Building a superpotential for a power-law potential, one function at a time

In the continuum in three dimensions, H = −∇² + V(r) (ħ = 1, mass ½), with V(r) = r^(5/2). Bound the lowest level E with ℓ = 0 and with ℓ = 1 by factorizing H. Errors are relative to the kinetic energy.

Bounds are rounded outwards (lower ones down, upper ones up). Errors come from the printed numbers, unless stated otherwise; those marked "under" are worst cases, rounded up.

For ℓ = 0 and any φ(r), let A = d/dr − 1/r + φ. On reduced radial functions H = A†A + L, where L = V + φ′ + 2φ/r − φ², so E ≥ inf L (Barta), as A†A ≥ 0. If the solution of Au = 0 has a finite norm and energy, it gives the upper bound ⟨L⟩. Maximizing inf L is a convex problem. Of 34 candidate terms, each step adds the one that does best and can be rounded and proved in interval arithmetic, with near ties going to the shorter formula. A few of the others, picked by rank, are compared with it, using unrounded and uncertified optima. The tables give each step's bounds, L at a few radii, and the time to round and prove the lower bound. Errors are measured from the middle of the node count's interval.

1. Alone, r leaves an error of 7.3%. Using r/√(25 + r²) instead would make it 1.5 times as large, and using r/(25 + r²) instead would make it 1.9 times as large. With φ = 1.16r, L = 3.48 − 1.3456r² + r^(5/2) ≥ 3.11, tightest at r ≈ 1.2. Here u = r exp(−0.58r²).
2. Adding r/(4 + r²) removes 96% of the error. That gain would be 98% as large with r/√(4 + r²), under 1% with √(2 + r) and under 1% with a constant. With φ = 1.424r − 1.323r/(4 + r²), L = 4.272 − 2.027776r² + r^(5/2) − 3.969/(4 + r²) + 3.767904r²/(4 + r²) + 0.895671r²/(4 + r²)² ≥ 3.2373, tightest at r ≈ 0.73 and 1.6. Here u = r (4 + r²)^(0.6615) exp(−0.712r²).
3. Adding r e^(−4r²) removes 39% of the error. That gain would be 73% as large with r e^(−0.2r), under 1% with √(2 + r) and under 1% with a constant. With φ = 1.421r − 1.311r/(4 + r²) − 0.011r e^(−4r²), L = 4.263 − 2.019241r² + r^(5/2) − 3.933/(4 + r²) + 3.725862r²/(4 + r²) + 0.903279r²/(4 + r²)² − 0.033e^(−4r²) + 0.119262r²e^(−4r²) − 0.028842r²e^(−4r²)/(4 + r²) − 0.000121r²e^(−8r²) ≥ 3.2392, tightest at r ≈ 0.75 and 1.5.
4. Adding r e^(−0.04r²) removes 49% of the error. That gain would be 98% as large with r/√(25 + r²). With φ = 1.55r − 1.15r/(4 + r²) − 0.0144r e^(−4r²) − 0.1666r e^(−0.04r²), φ′ = 1.55 + 1.15(2 + r)(r − 2)/(4 + r²)² + 0.0144(8r² − 1)e^(−4r²) + 0.006664(2r² − 25)e^(−0.04r²) and L ≥ 3.2407, tightest at r ≈ 0.25, 0.89 and 1.7.
5. Adding r/√(0.25 + r²) removes 76% of the error. That gain would be 64% as large with r e^(−0.25r²). With φ = 1.677r − 0.736r/(4 + r²) + 0.0059r e^(−4r²) − 0.356r e^(−0.04r²) − 0.030998r/√(0.25 + r²), φ′ = 1.677 + 0.736(2 + r)(r − 2)/(4 + r²)² + 0.0059(1 − 8r²)e^(−4r²) + 0.01424(2r² − 25)e^(−0.04r²) − 0.061996/(1 + 4r²)^(3/2) and L ≥ 3.24186, tightest at r ≈ 3.9.

A validated node count gives 3.24223231 < E < 3.24223232, with a kinetic energy near 1.80.
step | lower | error | upper | error | L(0.2) | L(0.59) | L(1) | L(1.5) | L(2) | time
1 | 3.11 | 7.3% | 3.2476 | 0.30% | 3.44 | 3.28 | 3.13 | 3.21 | 3.75 | 7 ms
2 | 3.2373 | 0.27% | 3.242262 | 0.0016% | 3.2659 | 3.2388 | 3.2398 | 3.2382 | 3.2616 | 40 ms
3 | 3.2392 | 0.17% | 3.242273 | 0.0023% | 3.2414 | 3.2394 | 3.2399 | 3.2395 | 3.2707 | 0.1 s
4 | 3.2407 | 0.085% | 3.2422359 | 0.00020% | 3.2410 | 3.2424 | 3.2411 | 3.2422 | 3.2452 | 0.1 s
5 | 3.24186 | 0.021% | 3.242232331 | under 2×10⁻⁶% | 3.24228 | 3.24249 | 3.24206 | 3.24194 | 3.24278 | 0.2 s

Refitting without one term multiplies the final unrounded error by 50 (r), 27 (r/(4 + r²)), 1.9 (r e^(−4r²)), 7.6 (r e^(−0.04r²)) and 4.8 (r/√(0.25 + r²)). At step 2 the dual optimum (uncertified), the lowest-energy distribution that these terms can't rule out, puts probabilities 0.642 and 0.358 at r ≈ 0.737 and 1.59. Its ⟨r⟩ ≈ 1.04 and ⟨V⟩ ≈ 1.44 compare with the true 1.03 and 1.44.

For ℓ = 1, L = V + φ′ + 4φ/r − φ².

1. Alone, r leaves an error of 4.4%. Using r/√(25 + r²) instead would make it 1.7 times as large, and using r/(25 + r²) instead would make it 2.3 times as large. With φ = 1.22r, L = 6.1 − 1.4884r² + r^(5/2) ≥ 5.5, tightest at r ≈ 1.4. Here u = r² exp(−0.61r²).
2. Adding r/√(4 + r²) removes 98% of the error. That gain would be 98% as large with r e^(−0.25r²). With φ = 1.64r − 0.9952r/√(4 + r²), L = 8.2 − 2.6896r² + r^(5/2) − 4.976/√(4 + r²) + 3.264256r²/√(4 + r²) − 0.99042304r²/(4 + r²) + 0.9952r²/(4 + r²)^(3/2) ≥ 5.6357, tightest at r ≈ 0.99 and 1.9. Here u = r² exp(0.9952√(4 + r²) − 0.82r²).
3. Adding r e^(−0.25r²) removes 59% of the error. That gain would be 38% as large with r e^(−0.2r). With φ = 1.836r − 1.714r/√(4 + r²) + 0.16124r e^(−0.25r²), L = 9.18 − 3.370896r² + r^(5/2) − 8.57/√(4 + r²) + 6.293808r²/√(4 + r²) − 2.937796r²/(4 + r²) + 1.714r²/(4 + r²)^(3/2) + 0.8062e^(−0.25r²) − 0.67269328r²e^(−0.25r²) + 0.55273072r²e^(−0.25r²)/√(4 + r²) − 0.0259983376r²e^(−0.5r²) ≥ 5.6376, tightest at r ≈ 0.99 and 1.8.

A validated node count gives 5.63892660 < E < 5.63892661, with a kinetic energy near 3.13.
step | lower | error | upper | error | L(0.4) | L(0.9) | L(1.3) | L(1.8) | L(3) | time
1 | 5.5 | 4.4% | 5.6450 | 0.19% | 5.96 | 5.66 | 5.51 | 5.62 | 8.29 | 9 ms
2 | 5.6357 | 0.10% | 5.6389343 | 0.00025% | 5.6679 | 5.6362 | 5.6378 | 5.6362 | 5.855 | 50 ms
3 | 5.6376 | 0.042% | 5.63892719 | 0.000019% | 5.6621 | 5.6379 | 5.6383 | 5.6376 | 5.6487 | 0.1 s

At step 3 the dual optimum (uncertified), the lowest-energy distribution that these terms can't rule out, puts probabilities 0.5648, 0.4331 and 0.0021 at r ≈ 0.9943, 1.805 and 3.590. Its ⟨r⟩ ≈ 1.35 and ⟨V⟩ ≈ 2.50 compare with the true 1.35 and 2.51.

These factorizations alone put the excitation energy between 2.3953 and 2.3971.